⁴⁷V in the d3/2–f7/2 shell model with a contact force, spin 5/2

⁴⁷V is modelled as seven protons and eight neutrons outside an inert ³²S core, in the finite basis of the orbits 0d3/2 and 0f7/2 at ε = 0 and 2.9 MeV. They interact only through the contact force −C b³ δ(r₁ − r₂), for oscillator orbitals of length b, with C = 60 MeV for pairs of isospin 0 and 80 MeV for isospin 1. Bound E, the lowest of the 2,995 levels with spin I = 5/2 and either parity.

Bounds are rounded outwards (lower ones down, upper ones up). Gaps come from the printed numbers.

Diagonal elements of the interaction V, in MeV:
d3/2–d3/2, J = 0…3: −2.67, −1.20, −0.53, −1.20
d3/2–f7/2, J = 2…5: −2.69, −0.90, −0.60, −1.14 (T = 0) and 0, −0.40, 0, −1.27 (T = 1)
f7/2–f7/2, J = 0…7: −3.89, −1.53, −0.93, −0.72, −0.45, −0.69, −0.23, −1.19
Between J = 0 pairs in d3/2, f7/2, V ≈ [−2.67, −2.96; −2.96, −3.89].

Average over all determinants of protons (d3/2)⁴ (f7/2)³, neutrons (d3/2)⁴ (f7/2)⁴. Pair counts times means of the unrounded V, isospin 0 then 1, are 10·(−1.2000) + 18·(−0.8889) for d3/2–d3/2, 14·(−1.1786) + 42·(−0.5238) for d3/2–f7/2 and 6.75·(−0.9728) + 14.25·(−0.5559) for f7/2–f7/2. With Σε = 20.3, this centroid, taken without regard to spin, is −60.69.

H is the sum over 105 pairs of V + (ε₁ + ε₂)/14, whose lowest eigenvalues, with their (J, T), are at least −6.063 (0⁺, 1), −2.487 (2⁻, 0), −2.243 (1⁺, 0) and −1.334 (3⁺, 0). So E ≥ 105·(−6.063) ≥ −636.62. By Sasaki's bound one pair state holds at most (15 − 1)/2 = 7 pairs, so filling the multiplets gives E ≥ 21·(−6.063) + 35·(−2.487) + 21·(−2.243) + 28·(−1.334) ≥ −298.83.

Minimizing ⟨H⟩ over two-body density matrices that obey necessary conditions gives a lower bound. Coupled to good angular momentum, the matrix has 24 entries, with ⟨I²⟩ = 35/4 (which fixes the spin only on average) and ⟨T²⟩ ≥ 3/4. D, Q and G require ⟨O†O⟩ ≥ 0 for O = aa, a†a† and a†a, and T1 and T2 require ⟨O†O + OO†⟩ ≥ 0 for a†a†a† and a†a†a, in blocks labelled by the rank, parity and isospin of O. Where a row's optimum clearly violates a block not yet imposed, one is named.
conditions | blocks, largest size | E ≥ | gap | violated eigenvalue | time
D | 16, 2 | −408.41 | 3742% | G(1⁺, 0): −12 | 20 ms
DQ | 32, 2 | −172.65 | 1137% | G(1⁺, 0): −2.9 | 30 ms
DG | 40, 2 | −79.10 | 103% | Q(0⁺, 1): −0.16 | 30 ms
DQG | 56, 2 | −78.56 | 97% | T2(3/2⁻, 1/2): −0.27 | 50 ms
+T1 | 89, 7 | −78.19 | 93% | T2(3/2⁻, 1/2): −0.14 | 0.1 s
+T2 | 128, 20 | −74.96 | 58% | – | 0.3 s
From above, diagonalization in the better parity sector (13,852 states, 5 s) gives −69.74. So −74.96 ≤ E ≤ −69.74 MeV, with the lower bound from the +T2 row, whose own certificate isn't printed. Gaps to that upper bound are shares of 9.05 MeV, the trial state's gain below the centroid.

In the trial state, the DQG certificate's squares make up its gap of 8.82 MeV (G 88%, Q 12%). Of its 24 G blocks, these matter most. Listed, from unrounded values, are the lowest eigenvalue at the DQ optimum, the MeV lost if the block is dropped, its squares' value in the trial state, and the main transitions in its leading square.
block | eigenvalue | loss | value | transitions
(3⁺, 0) | −2.88 | 5.3 | 1.22 | 84% f7/2→f7/2, 16% d3/2→d3/2
(5⁺, 0) | −0.82 | 5.1 | 2.12 | 100% f7/2→f7/2
(2⁻, 1) | −0.30 | 2.3 | 1.25 | 84% f7/2→d3/2, 16% d3/2→f7/2
(1⁺, 1) | −1.22 | 2.2 | 1.08 | 63% f7/2→f7/2, 37% d3/2→d3/2
(2⁻, 0) | −1.67 | 1.9 | 0.37 | 83% f7/2→d3/2, 17% d3/2→f7/2
(4⁻, 0) | −1.60 | 1.1 | 0.46 | 90% f7/2→d3/2, 10% d3/2→f7/2
(5⁻, 0) | −1.59 | 0.63 | 0.38 | 76% f7/2→d3/2, 24% d3/2→f7/2
(1⁺, 0) | −2.88 | 0.52 | 0.06 | 99% d3/2→d3/2

The orbits' occupations (uncertified), and the number of pairs in the fullest J = 0 isotriplet:
optimum | d3/2 | f7/2 | pairs
DQ | 4.53 | 10.47 | 23.36
DQG | 6.92 | 8.08 | 4.30
+T1 | 6.82 | 8.18 | 4.33
+T2 | 7.16 | 7.84 | 3.92
diagonalization | 7.51 | 7.49 | 3.12

The lowest level of each of these spins, with the same H, has these two lower bounds and upper bound:
I | DQG | +T2 | E ≤
1/2 | −78.81 | −75.25 | −66.87
3/2 | −78.72 | −75.20 | −69.06
5/2 | −78.56 | −74.96 | −69.74
7/2 | −78.34 | −74.61 | −71.85
9/2 | −78.06 | −74.15 | −68.56
11/2 | −77.70 | −73.58 | −68.81
13/2 | −77.25 | −72.89 | −66.90
These figures can't order I = 1/2, 3/2, 5/2, 9/2, 11/2 or 13/2 against I = 7/2.